Periodic minorants for the fluxonium potential φ² − 4 cos φ − 2 cos 2φ

A Josephson junction shunted by an inductor, at zero flux, has H = 4n² + V in units of its charging energy, with V = φ² − 4 cos φ − 2 cos 2φ. Here n = −i d/dφ, and φ runs over the whole line. Bound the two lowest levels, E₀ and E₁.

Bounds, including those on π² and E₁ − E₀, are rounded outwards (lower ones down, upper ones up). Gaps come from the printed numbers.

Replacing the cosines by −6 leaves an oscillator of frequency 4, so E₀ ≥ −4.00 and E₁ ≥ 0. To do better, take a whole number M, put z = cos(φ/M), and keep the first J of the positive terms in φ² = M²[2(1 − z) + (1/3)(1 − z)² + (4/45)(1 − z)³ + …], for |φ| ≤ πM. Neumann cuts at ±πM only lower the levels, so in each parity the lesser of the inner level and the least V outside is a lower bound. With M = 2, V > 33.2 outside, as π² > 9.8, and J = 1 gives V ≥ −16z⁴ + 8z² − 8z + 10 inside. The inner problem's lowest even and odd states ψ have the sign of a factor G, so μₜ = ∫zᵗGψ dφ are moments of a positive measure (Handy and Bessis). Write (H − E)Gh(z) = GR, with primes for d/dz. Then ∫GRψ dφ = 0 is their recursion.
For E₀, with G = 1 and μ₀ = 1:
  R = (z² − 1)h″ + zh′ + (−16z⁴ + 8z² − 8z + 10 − E)h
  −16μₜ₊₄ + 8μₜ₊₂ − 8μₜ₊₁ + [(t² + 10) − E]μₜ − t(t − 1)μₜ₋₂ = 0
  μ₄ = (10 − E − 8μ₁ + 8μ₂)/16
  μ₅ = (11μ₁ − Eμ₁ − 8μ₂ + 8μ₃)/16
  μ₆ = (6 − E − 8μ₁ + 36μ₂ − 2Eμ₂ − 16μ₃)/32
At E = −1.6,
  h = z⁶ − z⁴ + 0.7z³ + 0.5z² − 0.28z + 0.174
  h′ = 6z⁵ − 4z³ + 2.1z² + z − 0.28
  h″ = 30z⁴ − 12z² + 4.2z + 1
  R = −16z¹⁰ + 24z⁸ − 19.2z⁷ + 31.6z⁶ + 18.08z⁵ − 61.984z⁴ + 8.18z³ + 23.432z² − 9.12z + 1.0184
R is positive for −1 < z < 1. As h > 0 too, the local energy E + R/h exceeds E, and E₀ > −1.6 (Barta).
For E₁, with G = sin(φ/4) and μ₀ = 1:
  R = (z² − 1)h″ + (2z + 1)h′ + (−16z⁴ + 8z² − 8z + 10.25 − E)h
  −16μₜ₊₄ + 8μₜ₊₂ − 8μₜ₊₁ + [0.25(4t² + 4t + 41) − E]μₜ + tμₜ₋₁ − t(t − 1)μₜ₋₂ = 0
  μ₄ = (41 − 4E − 32μ₁ + 32μ₂)/64
  μ₅ = (4 + 49μ₁ − 4Eμ₁ − 32μ₂ + 32μ₃)/64
  μ₆ = (25 − 4E − 16μ₁ + 162μ₂ − 8Eμ₂ − 64μ₃)/128
At E = 6,
  h = z⁸ + z⁷ + 0.4z⁵ + z⁴ + z³ + 1.24z² + 0.97z + 0.38
  h′ = 8z⁷ + 7z⁶ + 2z⁴ + 4z³ + 3z² + 2.48z + 0.97
  h″ = 56z⁶ + 42z⁵ + 8z³ + 12z² + 6z + 2.48
  R = −16z¹² − 16z¹¹ + 8z¹⁰ − 6.4z⁹ + 52.25z⁸ + 55.45z⁷ − 64.04z⁶ − 43.82z⁵ + 22.09z⁴ + 10.09z³ − 1.01z² − 0.4975z + 0.105
R is positive for −1 < z < 1, with minimum 0.021 at z ≈ 0.771. Also h > 0, so E₁ > 6.

The table has the best bounds found for other M and J too, each with an exactly checked h. Diagonalization guides the choice of M, E and the highest moment, and the times leave out the lower orders run first. The gap is from E₀'s lower bound to its best upper bound, which is given below, relative to E₁ − E₀ ≈ 7.70.

M | J | highest moment in either parity | E₀ ≥ | E₁ ≥ | gap | seconds
2 | 1 | 16 | −1.394 | 6.14 | 0.0025 | 0.3
2 | 2 | 20 | −1.3769 | 6.291 | 2.4×10⁻⁴ | 0.4
3 | 1 | 24 | −1.3834 | 6.243 | 0.0011 | 0.6
3 | 3 | 32 | −1.375091 | 6.31992 | 4.1×10⁻⁶ | 1
4 | 4 | 40 | −1.37505998 | 6.320697 | 6.2×10⁻⁸ | 3
5 | 8 | 48 | −1.3750622 | 6.32071290 | 3.5×10⁻⁷ | 5

For M = 3 and J = 3 the potential is −64z⁶ + 96z⁴ − 16.8z³ − 30.6z² − 14.4z + 23.8. Moments up to z⁸, z¹², z¹⁶, z²⁰, z²⁴ and z³² give E₀ ≥ −3.6, −1.71, −1.403, −1.3766, −1.375148 and −1.375091.

From above, a Gaussian of variance v, and φ times it, have the energies
  1/v + v − 4 exp(−0.5v) − 2 exp(−2v)
  3/v + 3v − 4(1 − v) exp(−0.5v) − 2(1 − 4v) exp(−2v)

oscillator states of each parity | v | E₀ ≤ | E₁ ≤
1 | 0.5 | −1.350 | 6.68
4 | 0.5 | −1.37486 | 6.3236
12 | 0.5 | −1.37505950 | 6.32071319
45 | 0.4 | −1.37505950 | 6.32071319

So the best bounds put the transition energy E₁ − E₀ in [7.69577240, 7.69577317].